Delsarte–Yudin bounds for 15 particles on a circle with the harmonic contact repulsion max(0, 1 − r/0.8)²

N = 15 classical particles lie on the unit circle in ℝ², and r is the chord between two. The energy E sums max(0, 1 − r/0.8)² over all 105 pairs, and E₀ is its minimum. Particles may coincide.

Bounds are rounded outwards (lower ones down, upper ones up). Gaps and the slack on the trial come from the printed bounds, and shares of the slack are rounded so that they add up.

Write max(0, 1 − r/0.8)² as f(t), with t = x·y = 1 − r²/2. For a pair at the angle θ put P_k(t) = cos kθ. By the addition theorem, each structure factor S_k = 1 + (2/15) Σ_pairs P_k(t) is a sum of squares. For h = Σ c_k P_k,
E = 112.5 c₀ − 7.5 h(1) + Σ_pairs (f − h) + 7.5 Σ_(k≥1) c_k S_k,
so E₀ ≥ 112.5 c₀ − 7.5 h(1) if h ≤ f and c₁, c₂, … ≥ 0. Numerically f = 0.0856 + 0.166 P₁ + 0.150 P₂ + 0.127 P₃ + 0.101 P₄ + 0.0747 P₅ + 0.0524 P₆ + 0.0355 P₇ + 0.0242 P₈ + … No coefficient with 1 ≤ k ≤ 20 is below −10⁻⁵.

Linear programs find h, and interval arithmetic proves h ≤ f. The dual optimum (uncertified) gives a particle w partners at each contact point t, and its first negative S_k shows the least degree worth trying next. Up to degree 3 nothing beats h = 0 noticeably.
degree | t (w) with w ≥ 0.01 | f(t) | lower bound | next S_k ≤ −0.002 (k ≤ 30) | seconds
4 | −1 (2.9), −0.336 (5.8), 0.745 (5.2) | 0, 0, 0.012 | 0.44 | S₅ = −12 | 0.05
5 | −0.871 (4.9), −0.036 (4.8), 0.806 (4.3) | 0, 0, 0.049 | 1.58 | S₆ = −12 | 0.05
7 | −0.927 (3.7), −0.404 (3.7), 0.336 (3.6), 0.869 (3.1) | 0, 0, 0, 0.13 | 3.031 | S₈ = −11 | 0.08
9 | −0.957 (2.8), −0.642 (2.8), −0.131 (2.6), 0.382 (2.3), 0.723 (1.7), 0.918 (1.8) | 0, 0, 0, 0, 0.005, 0.244 | 3.4072 | S₁₀ = −3.6 | 0.07
12 | −1 (1), …, −0.145 (2.4), 0.349 (2.3), 0.722 (1.9), 0.922 (1.7) | 0, …, 0, 0, 0.005, 0.256 | 3.4133 | S₁₃ = −9.3 | 0.1
30 | −1 (0.87), …, 0.383 (2), 0.711 (1.7), 0.825 (0.15), 0.921 (1.7) | 0, …, 0, 0.002, 0.068, 0.253 | 3.4251 | – | 0.2

The best of 300 descents has, numerically, the same distances around every particle. Its pairs lie at t = −0.978 (×15), −0.809 (×15), −1/2 (×15), −0.105 (×15), 0.309 (×15), 0.669 (×15), 0.914 (×15), where f = 0, 0, 0, 0, 0, 0, 0.2306 (at the unrounded t). Its S_k start 0, 0, 0, 0, 0, 0, 0, 0. Its verified energy gives 3.4251 ≤ E₀ ≤ 3.4592. Relative to the upper bound, the gap is 87% at degree 4, 54% at 5, 12% at 7, 1.5% at 9, 1.3% at 12 and 0.99% at 30.

A short certificate is exactly
h = 0.071814 + 0.13884 P₁ + 0.12433 P₂ + 0.10262 P₃ + 0.07738 P₄ + 0.05259 P₅ + 0.0315 P₆ + 0.01599 P₇ + 0.00636 P₈ + 0.00159 P₉,
with h ≤ f proved on 32 subintervals. It has h(1) = 0.623014 against f(1) = 1, so E₀ ≥ 3.4064. Its slack on the trial is 0.0528. From unrounded values, the S_k supply under 0.1% of that. The table shares out the rest, assigning the trial's pairs to the nearest local minimum of f − h.
t | P₁, P₂, P₃, P₄, P₅, P₆, P₇, P₈, P₉ | f | h | pairs | share of slack
−0.958 | −0.958, 0.836, −0.643, 0.396, −0.116, −0.173, 0.449, −0.686, 0.866 | 0 | −0.000018 | 30 | 8.9%
−0.642 | −0.642, −0.176, 0.868, −0.938, 0.337, 0.505, −0.986, 0.761, 0.009 | 0 | −4×10⁻⁷ | 15 | 6.3%
−0.131 | −0.131, −0.966, 0.384, 0.865, −0.611, −0.705, 0.795, 0.497, −0.926 | 0 | −0.000010 | 15 | 0.6%
0.382 | 0.382, −0.708, −0.923, 0.003, 0.925, 0.704, −0.387, −1, −0.377 | 0 | −0.000004 | 15 | 6.9%
0.723 | 0.723, 0.045, −0.657, −0.996, −0.783, −0.136, 0.586, 0.984, 0.836 | 0.004846 | 0.004845 | 15 | 75.2%
0.918 | 0.918, 0.685, 0.34, −0.06, −0.451, −0.768, −0.959, −0.993, −0.864 | 0.243827 | 0.243814 | 15 | 2.1%

The same h gives E₀ ≥ 0.035907N² − 0.311507N for every N.
N | lower | upper
13 | 2.0186 | 2.0979
14 | 2.6766 | 2.7562
15 | 3.4064 | 3.4592
16 | 4.2080 | 4.2288
17 | 5.0815 | 5.1284